Bound states of a waveguide dead end with one lead

· · A · ·
B C D E ·
F G H I J
K L M N ·
O P · · ·
· ↓ · · ·

A to P are unit squares. The arrow continues its row or column to infinity. With hard walls, bound the eigenvalues λₙ of −∇² below the continuum.

Bounds are rounded outwards (lower ones down, upper ones up). Gaps and binding energies come from the printed numbers.

The lead is 1 wide, so the continuum's edge is π² = 9.869604. Cutting off the lead and separating these pieces, with Neumann conditions on all sides that aren't entirely wall, can only lower any level that lies below the edge:

piece | size | hard on | levels/π²
A | 1×1 | left, right, top | too high: 1 + (1/2)² = 5/4
BCFGKL | 2×3 | left, top | (1/4)² + (1/6)² = 13/144; (1/4)² + (1/2)² = 5/16; (3/4)² + (1/6)² = 85/144; (1/4)² + (5/6)² = 109/144; (3/4)² + (1/2)² = 13/16; too high: (3/4)² + (5/6)² = 181/144
DHM | 1×3 | bottom | 0 + (1/6)² = 1/36; 0 + (1/2)² = 1/4; 0 + (5/6)² = 25/36; too high: 1 + (1/6)² = 37/36
EIN | 1×3 | bottom, top | 0 + (1/3)² = 1/9; 0 + (2/3)² = 4/9; too high: 0 + 1 = 1
J | 1×1 | right, bottom, top | too high: (1/2)² + 1 = 5/4
OP | 2×1 | left, right | (1/2)² + 0 = 1/4; too high: 1 + 0 = 1

With eleven values below 1, at most eleven levels lie there. Hard walls around BCDEFGHIKLMN (4×3, with 25/144, 13/36, 73/144, 97/144 and 25/36) prove at least five.

Cut each lead off. A hard wall at the cut raises the levels. A Robin wall with the coefficient κ = √(t − ε), where t is that lead's threshold, can only lower any level that lies below the energy ε. With ε at the edge, finite elements (Lehmann–Goerisch from below, Ritz from above) bracket the count:

lead kept, in widths | Robin levels ≥ | hard levels ≤ | count | time
0 | 1.504, 3.031, 4.023, 5.263, 6.158, 7.071, 9.108, 9.377, 9.892 | 1.512, 3.083, 4.132, 5.458, 6.165, 7.599, 9.344, 9.385, 10.01 | 8 | 0.4 s
1/2 | 1.508, 3.060, 4.082, 5.364, 6.161, 7.292, 9.165, 9.380, 9.904 | 1.510, 3.064, 4.092, 5.384, 6.163, 7.387, 9.258, 9.381, 9.963 | 8 | 0.6 s
3/2 | 1.508, 3.061, 4.086, 5.373, 6.161, 7.336, 9.195, 9.379, 9.901 | 1.509, 3.062, 4.088, 5.375, 6.163, 7.341, 9.215, 9.381, 9.937 | 8 | 0.6 s

Putting ε at each level gives the lower bounds below, and trial tails that decay at the rate κ give the upper ones. Binding is the edge minus the upper bound.

n | κ | lower | upper | binding/edge | gap/binding
1 | 2.891 | 1.50887 | 1.50888 | 84.7% | 0.00012%
2 | 2.608 | 3.06174 | 3.06177 | 69.0% | 0.00044%
3 | 2.404 | 4.08692 | 4.08695 | 58.6% | 0.00052%
4 | 2.12 | 5.37392 | 5.37398 | 45.6% | 0.0013%
5 | 1.925 | 6.16202 | 6.16208 | 37.6% | 0.0016%
6 | 1.59 | 7.33841 | 7.33845 | 25.6% | 0.0016%
7 | 0.8151 | 9.20483 | 9.20490 | 6.73% | 0.011%
8 | 0.6991 | 9.38063 | 9.38071 | 4.95% | 0.016%

So exactly eight levels lie below the edge. The maps give the trial probabilities in percent (uncertified), with the sign of ψ, or ± where both signs matter.

n = 1, with under 1% in the lead:
 ·  · <1  ·  ·
 1  7  8  2  ·
 5 22 22  6 <1
 4 12  8  2  ·
<1  1  ·  ·  ·

n = 2, with under 1% in the lead:
  ·   ·  <1   ·   ·
 +1  ±1  −9  −5   ·
 +8  +7 −13 −15  <1
+12 +15  −2  −3   ·
 +4  +5   ·   ·   ·

n = 3, with under 1% in the lead:
  ·   ·  <1   ·   ·
 +7 +18  +5  <1   ·
 +6 +12  ±4  −6  <1
 −6 −12  −8  −4   ·
 −5  −7   ·   ·   ·

n = 4, with under 1% in the lead:
  ·   ·  +1   ·   ·
 <1  +2 +21  +9   ·
 −1  −5  ±8  ±3  <1
 +7  ±6 −15  −4   ·
 +9  +9   ·   ·   ·

n = 5, with under 1% in the lead:
  ·   ·  <1   ·   ·
 +8  ±4  −6  +3   ·
+17  ±9 ±10 +23  +2
 +3  −5  ±4  +6   ·
 <1  <1   ·   ·   ·

n = 6, with 2% in the lead:
  ·   ·  <1   ·   ·
 +7 +14  ±3  −6   ·
 ±6  ±8  ±1  ±3  <1
 ±7  ±8  +4  +5   ·
 +9 +17   ·   ·   ·

n = 7, with 4% in the lead:
  ·   ·  +3   ·   ·
 −1  ±2 +11  −6   ·
 +4  −6  ±2 ±12  −2
+15  ±5  +8 +10   ·
 ±1  −8   ·   ·   ·

n = 8, with under 1% in the lead:
  ·   ·  +5   ·   ·
 +9  ±3 +13  +6   ·
 ±2  −9 −12  −2  <1
 −5 +15 +13  ±1   ·
 −4  ±1   ·   ·   ·